The ²L terms of i²¹ with Coulomb repulsion on a sphere: a test of Hund's first rule by pair counting

21 electrons occupy the 26 states of one l = 6 shell, without spin–orbit coupling. With n_λ the number of pairs of orbital angular momentum λ,
H = 100 n₀ + 28 n₁ + 29 n₂ + 6 n₃ + 8 n₄ − 6 n₅ − 2 n₆ − 12 n₇ − 6 n₈ − 14 n₉ − 4 n₁₀ − 11 n₁₁ + 22 n₁₂,
scaled and rounded from Coulomb repulsion on a sphere's surface, less its monopole part. Bound E, the lowest of the 47 ²L terms, and compare it with the term that Hund's rules pick.

Bounds are rounded outwards (lower ones down, upper ones up), the certificate's collected terms down, and the distance to Hund's term up. Gaps and percentages come from the printed numbers.

Hund's term ⁶Z occurs once and contains the determinant with m = 6, …, −6 up and m = 6, 5, 4, 3, 2, 1, 0, −1 down. That has n₀ = 8/13, n₁ = 72/13, n₂ = 40/13, n₃ = 168/13, n₄ = 72/13, n₅ ≈ 20.75, n₆ = 8, n₇ ≈ 29.06, n₈ = 136/13, n₉ ≈ 37.96, n₁₀ = 168/13, n₁₁ ≈ 47.77 and n₁₂ = 200/13, so, from the unrounded numbers, E(⁶Z) ≈ −894.41.

Minimizing ⟨H⟩ over mean n_λ ≥ 0, under conditions that every state obeys, bounds E from below. Of the 210 pairs, spin 1/2 makes Y = n₁ + n₃ + n₅ + n₇ + n₉ + n₁₁ = S(S + 1)/2 + 3·21·19/8 = 150 triplets. L = 8 fixes X = 2 n₁ + 6 n₂ + 12 n₃ + 20 n₄ + 30 n₅ + 42 n₆ + 56 n₇ + 72 n₈ + 90 n₉ + 110 n₁₀ + 132 n₁₁ + 156 n₁₂ at 72 + 21·19·42 = 16830. So E ≥ −2401.8, at n₇ = 495/17, n₈ = 60 and n₉ ≈ 120.88. The squares of the charge and spin multipoles of rank k ≤ 12 can't be negative: G_k = 21 + 2 Σ R_k n_λ ≥ 0 and G′_k = 63 + 2 (Σ_(λ odd) − 3 Σ_(λ even)) R_k n_λ ≥ 0, with the 6j symbol R_k = 13(−1)^λ{6 6 λ; 6 6 k}. The five holes form pairs too. In a channel of w = 2λ + 1 (singlet) or 3(2λ + 1) (triplet) states, reordering the operators counts h_λ = n_λ + w(1 − 2·21/26) ≥ 0 of them, so n₀ ≥ 8/13, n₁ ≥ 72/13, n₂ ≥ 40/13, n₃ ≥ 168/13, n₄ ≥ 72/13, n₅ ≥ 264/13, n₆ ≥ 8, n₇ ≥ 360/13, n₈ ≥ 136/13, n₉ ≥ 456/13, n₁₀ ≥ 168/13, n₁₁ ≥ 552/13 and n₁₂ ≥ 200/13. With v particles unpaired (the seniority), the quasi-spin Casimir gives n₀ = (21 − v)(7 − v)/52. The levels divide into 4 with v = 3 and 43 with v = 5, so n₀ ≤ 18/13.

Each step imposes the violated condition that raises the bound most. Only the closest runners-up are named, and bounds come from the unrounded minima.
1. G₂ = 21 + (770 n₀ + 715 n₁ + 609 n₂ + 460 n₃ + 280 n₄ + 85 n₅ − 105 n₆ − 266 n₇ − 370 n₈ − 385 n₉ − 275 n₁₀ + 484 n₁₂)/385 is −178 there. Imposing G₂ ≥ 0 gives E ≥ −1592.2, at n₅ ≈ 39.43, n₆ = 60, n₇ ≈ 19.31 and n₁₁ ≈ 91.25. In its place, n₁₂ ≥ 200/13 would give −1895.0, G′₉ (which was −103) would give −2162.3 and n₁₁ ≥ 552/13 would give −2169.5.
2. G₄ = 21 + (47124 n₀ + 35904 n₁ + 17136 n₂ − 2907 n₃ − 17297 n₄ − 20880 n₅ − 12600 n₆ + 3066 n₇ + 16542 n₈ + 16632 n₉ − 1584 n₁₀ − 22869 n₁₁ + 9801 n₁₂)/23562 is −132 there. Imposing G₄ ≥ 0 gives E ≥ −1216.5, at n₃ ≈ 50.05, n₅ ≈ 2.81, n₈ = 60, n₉ ≈ 23.76 and n₁₁ ≈ 73.39. In its place, n₁₂ ≥ 200/13 would give −1288.0, G′₁₁ (which was −43) would give −1417.3 and n₁ ≥ 72/13 would give −1459.7.
3. G₆ = 21 + (14212 n₀ + 7106 n₁ − 1938 n₂ − 6460 n₃ − 3800 n₄ + 2451 n₅ + 5253 n₆ + 1086 n₇ − 4710 n₈ − 2365 n₉ + 5797 n₁₀ − 2904 n₁₁ + 484 n₁₂)/7106 is −101 there. Imposing G₆ ≥ 0 gives E ≥ −1009.5, at n₁ ≈ 7.15, n₃ ≈ 41.82, n₆ ≈ 21.75, n₉ ≈ 51.00, n₁₀ ≈ 38.25 and n₁₁ ≈ 50.02. In its place, n₁₂ ≥ 200/13 would give −1057.9.
4. Imposing n₀ ≥ 8/13 gives E ≥ −974.2, at n₀ = 8/13, n₁ ≈ 6.54, n₃ ≈ 41.56, n₆ ≈ 22.14, n₉ ≈ 51.40, n₁₀ ≈ 37.24 and n₁₁ ≈ 50.50. In its place, G₁₂ (which was −23) would give −985.1.
5. G′₆ = 63 − (42636 n₀ − 7106 n₁ − 5814 n₂ + 6460 n₃ − 11400 n₄ − 2451 n₅ + 15759 n₆ − 1086 n₇ − 14130 n₈ + 2365 n₉ + 17391 n₁₀ + 2904 n₁₁ + 1452 n₁₂)/7106 is −150 there. Imposing G′₆ ≥ 0 gives E ≥ −949.6, at n₀ = 8/13, n₁ ≈ 19.29, n₃ ≈ 11.10, n₅ ≈ 6.86, n₆ ≈ 34.69, n₈ ≈ 24.70, n₉ ≈ 39.64 and n₁₁ ≈ 73.10. In its place, n₅ ≥ 264/13 would give −953.1.
6. G₁₂ ≈ 21 + 2 n₀ − 1.7143 n₁ + 1.2571 n₂ − 0.7857 n₃ + 0.416 n₄ − 0.1849 n₅ + 0.0681 n₆ − 0.0204 n₇ + 0.0049 n₈ − 0.0009 n₉ + 0.0001 n₁₀ − 1×10⁻⁵ n₁₁ + 4×10⁻⁷ n₁₂ is −18.4 there. Imposing G₁₂ ≥ 0 gives E ≥ −920.0, at n₀ = 8/13, n₁ ≈ 18.72, n₂ ≈ 1.27, n₃ ≈ 2.20, n₄ ≈ 18.71, n₆ ≈ 32.62, n₈ ≈ 6.78, n₉ ≈ 59.83 and n₁₁ ≈ 69.25. In its place, n₁₂ ≥ 200/13 would give −924.7.
7. G′₃ = 63 + (924 n₀ − 264 n₁ + 552 n₂ − 83 n₃ − 57 n₄ + 100 n₅ − 420 n₆ + 126 n₇ − 174 n₈ − 44 n₉ + 396 n₁₀ − 121 n₁₁ − 363 n₁₂)/154 is −137 there. Imposing G′₃ ≥ 0 gives E ≥ −908.8, at n₀ = 8/13, n₁ ≈ 0.750, n₃ ≈ 25.96, n₆ ≈ 12.99, n₇ ≈ 73.80, n₈ ≈ 15.38, n₉ ≈ 3.89, n₁₀ ≈ 10.36, n₁₁ ≈ 45.60 and n₁₂ ≈ 20.65. In its place, n₁₀ ≥ 168/13 would give −910.1.
8. Imposing n₄ ≥ 72/13 gives E ≥ −907.7, at n₀ = 8/13, n₁ ≈ 3.85, n₃ ≈ 22.36, n₄ = 72/13, n₆ ≈ 12.42, n₇ ≈ 61.47, n₈ ≈ 12.54, n₉ ≈ 13.78, n₁₀ ≈ 12.57, n₁₁ ≈ 48.54 and n₁₂ ≈ 16.33. In its place, n₉ ≥ 456/13 would give −907.7.
9. Imposing n₉ ≥ 456/13 gives E ≥ −907.0, at n₀ = 8/13, n₁ ≈ 3.25, n₃ ≈ 19.46, n₄ = 72/13, n₅ ≈ 20.51, n₆ ≈ 10.17, n₇ ≈ 30.00, n₈ ≈ 12.50, n₉ = 456/13, n₁₀ ≈ 14.54, n₁₁ ≈ 41.70 and n₁₂ ≈ 16.64. In its place, n₅ ≥ 264/13 would give −907.0.
10. Imposing n₂ ≥ 40/13 gives E ≥ −906.8, at n₀ = 8/13, n₁ ≈ 7.81, n₂ = 40/13, n₃ ≈ 16.20, n₄ = 72/13, n₅ ≈ 14.52, n₆ ≈ 12.41, n₇ ≈ 23.69, n₈ ≈ 14.04, n₉ = 456/13, n₁₀ ≈ 15.44, n₁₁ ≈ 52.70 and n₁₂ ≈ 8.88. In its place, n₁ ≥ 72/13 would give −906.9.
11. Imposing n₁₂ ≥ 200/13 gives E ≥ −898.0, at n₀ = 8/13, n₁ ≈ 3.23, n₂ = 40/13, n₃ ≈ 16.81, n₄ = 72/13, n₅ ≈ 16.47, n₆ ≈ 12.89, n₇ ≈ 33.11, n₈ ≈ 10.72, n₉ = 456/13, n₁₀ ≈ 11.77, n₁₁ ≈ 45.29 and n₁₂ = 200/13. In its place, G₃ (which was −18) would give −901.6.
12. Imposing n₁ ≥ 72/13 gives E ≥ −885.9, at n₀ = 8/13, n₁ = 72/13, n₂ = 40/13, n₃ ≈ 9.57, n₄ = 72/13, n₅ ≈ 29.25, n₆ ≈ 7.28, n₇ ≈ 24.39, n₈ ≈ 18.87, n₉ = 456/13, n₁₀ ≈ 9.24, n₁₁ ≈ 46.17 and n₁₂ = 200/13. In its place, G₈ (which was −2.8) would give −897.7.
13. Imposing n₃ ≥ 168/13 gives E ≥ −865.7, at n₀ = 8/13, n₁ = 72/13, n₂ = 40/13, n₃ = 168/13, n₄ = 72/13, n₅ ≈ 17.34, n₆ ≈ 13.85, n₇ ≈ 34.02, n₈ ≈ 9.24, n₉ = 456/13, n₁₀ ≈ 12.30, n₁₁ ≈ 45.10 and n₁₂ = 200/13. In its place, n₁₀ ≥ 168/13 would give −879.6.
14. G₅ = 21 − (5236 n₀ + 3366 n₁ + 578 n₂ − 1700 n₃ − 2320 n₄ − 1107 n₅ + 903 n₆ + 1974 n₇ + 930 n₈ − 1375 n₉ − 1749 n₁₀ + 1936 n₁₁ − 484 n₁₂)/2618 is −4.98 there. Imposing G₅ ≥ 0 gives E ≥ −863.4, at n₀ = 8/13, n₁ = 72/13, n₂ = 40/13, n₃ = 168/13, n₄ = 72/13, n₅ ≈ 21.74, n₆ ≈ 9.16, n₇ ≈ 28.60, n₈ ≈ 15.46, n₉ ≈ 36.19, n₁₀ ≈ 10.77, n₁₁ ≈ 45.02 and n₁₂ = 200/13. In its place, n₁₀ ≥ 168/13 would give −863.9.
15. Imposing n₁₀ ≥ 168/13 gives E ≥ −861.9, at n₀ = 8/13, n₁ = 72/13, n₂ = 40/13, n₃ = 168/13, n₄ = 72/13, n₅ ≈ 18.99, n₆ ≈ 13.16, n₇ ≈ 31.35, n₈ ≈ 9.30, n₉ ≈ 36.97, n₁₀ = 168/13, n₁₁ ≈ 44.23 and n₁₂ = 200/13.
16. Imposing n₅ ≥ 264/13 gives E ≥ −860.9, at n₀ = 8/13, n₁ = 72/13, n₂ = 40/13, n₃ = 168/13, n₄ = 72/13, n₅ = 264/13, n₆ ≈ 10.82, n₇ ≈ 31.17, n₈ ≈ 11.64, n₉ ≈ 35.77, n₁₀ = 168/13, n₁₁ ≈ 44.29 and n₁₂ = 200/13. In its place, n₈ ≥ 136/13 would give −861.4.
Now all 37 hold. For a certificate, subtract the conditions with rounded multipliers, collect terms, and give all 210 pairs the lowest coefficient:
H ≥ H − 4.568 G₂ − 90.914 h₀ − 4.4425 h₄ − 21.468 h₂ − 20.095 h₁₂ − 26.983 h₁ − 7.7203 h₃ − 0.29579 G₅ − 1.6503 h₁₀ − 0.74827 h₅ + 7.5708 (Y − 150) + 0.028426 (X − 16830)
≥ −974.6714 + 0.5415 n₀ + 0.5415 n₁ + 0.5421 n₂ + 0.5416 n₃ + 0.5417 n₄ + 0.5417 n₅ + 0.5417 n₆ + 0.5417 n₇ + 0.5417 n₈ + 0.5417 n₉ + 0.5418 n₁₀ + 0.5417 n₁₁ + 0.5421 n₁₂
≥ −974.6714 + 210·0.5415 ≥ −861.0. The unrounded certificate, which isn't printed, proves the stronger −860.9.

The best ²L vector in 690 determinants, with n_λ ≈ 0.62, 5.55, 3.10, 13.31, 5.96, 21.59, 9.08, 29.25, 12.41, 36.18, 13.45, 44.13, 15.39, gives E ≤ −845.7. Its excess of 15.3 over −861.0 comes from the certificate's terms (multiplier times value in the unrounded state), led by 4.568·1.40 for G₂ (42%), 7.7203·0.386 for h₃ (19%), 4.4425·0.418 for h₄ (12%), 0.29579·3.60 for G₅ (7%) and 0.74827·1.28 for h₅ (6%). The other 14% is rounding and smaller terms. The linear program (20 ms) leaves a gap of 31% of 48.8, that vector's distance to ⁶Z. For O cubic in the fermion operators, O†O + OO† ≥ 0 has no three-body part. These T1 and T2 conditions (0.3 s) raise the bound to −855.3 (gap 20%).
So 39.1 ≤ E − E(⁶Z) ≤ 48.8, with the lower bound from the run with T1 and T2, whose own certificate isn't printed. The ²L terms obey Hund's first rule, as is proved from step 12 on.

Lower and upper bounds on the lowest term of each of these types, measured from ⁶Z:
term | how many | linear program | + T1, T2 | at most
²G | 35 | 34.9 | 41.1 | 53.6
²H | 38 | 34.6 | 40.7 | 52.1
²I | 44 | 34.3 | 40.2 | 50.1
²K | 44 | 33.9 | 39.7 | 49.9
²L | 47 | 33.5 | 39.1 | 48.8
²M | 44 | 32.9 | 38.4 | 49.3
²N | 45 | 32.4 | 37.7 | 47.4
²O | 41 | 31.7 | 36.9 | 48.4
²Q | 39 | 31.1 | 36.0 | 46.6